The order of the levels of a model metal cluster of 138 electrons with a flat centre

In the continuum in three dimensions, H = −½∇² + V(r) in atomic units, with V(r) = −0.22/(1 + e^((r − 21)/1.6)). The parameters are round model values. A level's label starts with its number of radial nodes plus one. In what order do the bound levels come, as 138 spin-½ particles fill them, and how short a proof does each step have?

Bounds are rounded outwards (lower ones down, upper ones up), and each staircase's heights away from the curve that it bounds, sometimes with an extra margin. Gaps between levels come from the printed numbers.

At a fixed energy ε, the reduced radial function obeys w″ = Qw, with Q = ℓ(ℓ + 1)/r² + 2(V − ε). By Sturm's theorem its zeros count the sector's levels below ε, and raising Q can only remove zeros. So a staircase above Q can prove that one level is below ε, and a staircase below Q that the next is above. The table lists consecutive levels from a validated integration, leaving out the deepest, with the running number of states. It then gives the gap to the next level, between the middles of their intervals and relative to the lower one's binding energy, a separating ε, and the fewest steps found for the two staircases, with at most 60 each and round radii.

level | E between | states | gap | ε | steps
1g | −0.1395 and −0.1394 | 58 | 9.6% | −0.133 | 15 + 19
2d | −0.12610 and −0.12609 | 68 | 3.9% | – | none found
3s | −0.12115 and −0.12114 | 70 | 3.8% | – | none found
1h | −0.11655 and −0.11654 | 92 | 14% | −0.108 | 13 + 19
2f | −0.10039 and −0.10038 | 106 | 7.5% | – | none found
3p | −0.09287 and −0.09286 | 112 | 1.3% | – | none found
1i | −0.09166 and −0.09165 | 138 | 20% | −0.082 | 12 + 19
2g | −0.07327 and −0.07326 | 156 | 11% | – | none found
1j | −0.064908 and −0.064907 | 186 | 1.5% | – | none found
3d | −0.063908 and −0.063907 | 196 | – | – | –
In this model the 138 particles close the 1i shell, at least 0.0183 below 2g.

Two of these pairs of staircases are written out below. On a step of height ±k², let a be k times its length. Then y = w′/w becomes k(y + k tanh a)/(k + y tanh a) for +k², and k(y − k tan a)/(k + y tan a) for −k². w starts at zero, and the last step adds a zero if it's entered with y < −k. A wall is an infinitely high step, which starts w at zero or ends the count. Each row gives the radius where a step ends, its height (proved in interval arithmetic), a, the new y and the zeros so far. The proof itself uses unrounded a and y.

For 1h < −0.108, Q = 30/r² + 0.216 − 0.44/(1 + e^(0.625(r − 21))), and a staircase above Q must give at least one zero:
r | height | a | y | zeros
7.2 | wall | – | ∞ | 0
9.5 | 0.3548 | 1.370 | 0.6779 | 0
11 | 0.1088 | 0.4948 | 0.4270 | 0
12 | 0.0248 | 0.1575 | 0.3173 | 0
13 | −0.014 | 0.1183 | 0.2299 | 0
14 | −0.0435 | 0.2086 | 0.1506 | 0
15 | −0.0654 | 0.2557 | 0.07258 | 0
17.5 | −0.0805 | 0.7093 | −0.1402 | 0
18.5 | −0.06 | 0.2449 | −0.2350 | 0
19.5 | −0.0212 | 0.1456 | −0.3359 | 0
20.5 | 0.0333 | 0.1825 | −0.4536 | 0
22.5 | 0.1515 | 0.7785 | −0.8317 | 0
∞ | 0.249 | – | k ≈ 0.4990 | 1

For 2f > −0.108, Q = 12/r² + 0.216 − 0.44/(1 + e^(0.625(r − 21))), and a staircase below Q must give at most one zero:
r | height | a | y | zeros
4.8 | 0.296 | 2.611 | 0.5500 | 0
6 | 0.109 | 0.3962 | 0.4143 | 0
6.9 | 0.028 | 0.1506 | 0.3207 | 0
7.7 | −0.022 | 0.1187 | 0.2409 | 0
8.4 | −0.054 | 0.1627 | 0.1733 | 0
9.2 | −0.082 | 0.2291 | 0.09334 | 0
10 | −0.104 | 0.2580 | 0.007655 | 0
11 | −0.124 | 0.3521 | −0.1208 | 0
12 | −0.14 | 0.3742 | −0.3065 | 0
17.5 | −0.161 | 2.207 | 0.1164 | 1
18.5 | −0.141 | 0.3755 | −0.02818 | 1
19 | −0.113 | 0.1681 | −0.08645 | 1
19.5 | −0.093 | 0.1525 | −0.1394 | 1
20 | −0.069 | 0.1313 | −0.1872 | 1
20.5 | −0.041 | 0.1012 | −0.2293 | 1
21 | −0.01 | 0.05000 | −0.2647 | 1
22 | 0.023 | 0.1517 | −0.3280 | 1
23.5 | 0.087 | 0.4424 | −0.3821 | 1
∞ | 0.161 | – | k ≈ 0.4012 | 1

For 1i < −0.082, Q = 42/r² + 0.164 − 0.44/(1 + e^(0.625(r − 21))), and a staircase above Q must give at least one zero:
r | height | a | y | zeros
8.5 | wall | – | ∞ | 0
11 | 0.3055 | 1.382 | 0.6271 | 0
12.5 | 0.072 | 0.4025 | 0.3854 | 0
13.5 | −0.005 | 0.07071 | 0.2745 | 0
14.5 | −0.0415 | 0.2037 | 0.1818 | 0
15.5 | −0.0687 | 0.2621 | 0.09398 | 0
18 | −0.0874 | 0.7391 | −0.1360 | 0
19 | −0.0616 | 0.2482 | −0.2310 | 0
20 | −0.0175 | 0.1323 | −0.3239 | 0
21 | 0.0393 | 0.1982 | −0.4191 | 0
23 | 0.1455 | 0.7629 | −0.5922 | 0
∞ | 0.2122 | – | k ≈ 0.4607 | 1

For 2g > −0.082, Q = 20/r² + 0.164 − 0.44/(1 + e^(0.625(r − 21))), and a staircase below Q must give at most one zero:
r | height | a | y | zeros
6.1 | 0.261 | 3.116 | 0.5129 | 0
7.3 | 0.099 | 0.3776 | 0.3945 | 0
8.2 | 0.021 | 0.1304 | 0.3054 | 0
9 | −0.029 | 0.1362 | 0.2264 | 0
9.8 | −0.068 | 0.2086 | 0.1446 | 0
10.5 | −0.094 | 0.2146 | 0.07055 | 0
11 | −0.11 | 0.1658 | 0.01452 | 0
12 | −0.136 | 0.3688 | −0.1261 | 0
13 | −0.155 | 0.3937 | −0.3341 | 0
18 | −0.18 | 2.121 | 0.1564 | 1
19 | −0.156 | 0.3950 | −0.007041 | 1
19.5 | −0.123 | 0.1754 | −0.06943 | 1
20 | −0.1 | 0.1581 | −0.1242 | 1
20.5 | −0.073 | 0.1351 | −0.1716 | 1
21 | −0.043 | 0.1037 | −0.2114 | 1
22 | −0.011 | 0.1049 | −0.2824 | 1
23 | 0.051 | 0.2258 | −0.3215 | 1
25.5 | 0.103 | 0.8023 | −0.3239 | 1
∞ | 0.163 | – | k ≈ 0.4037 | 1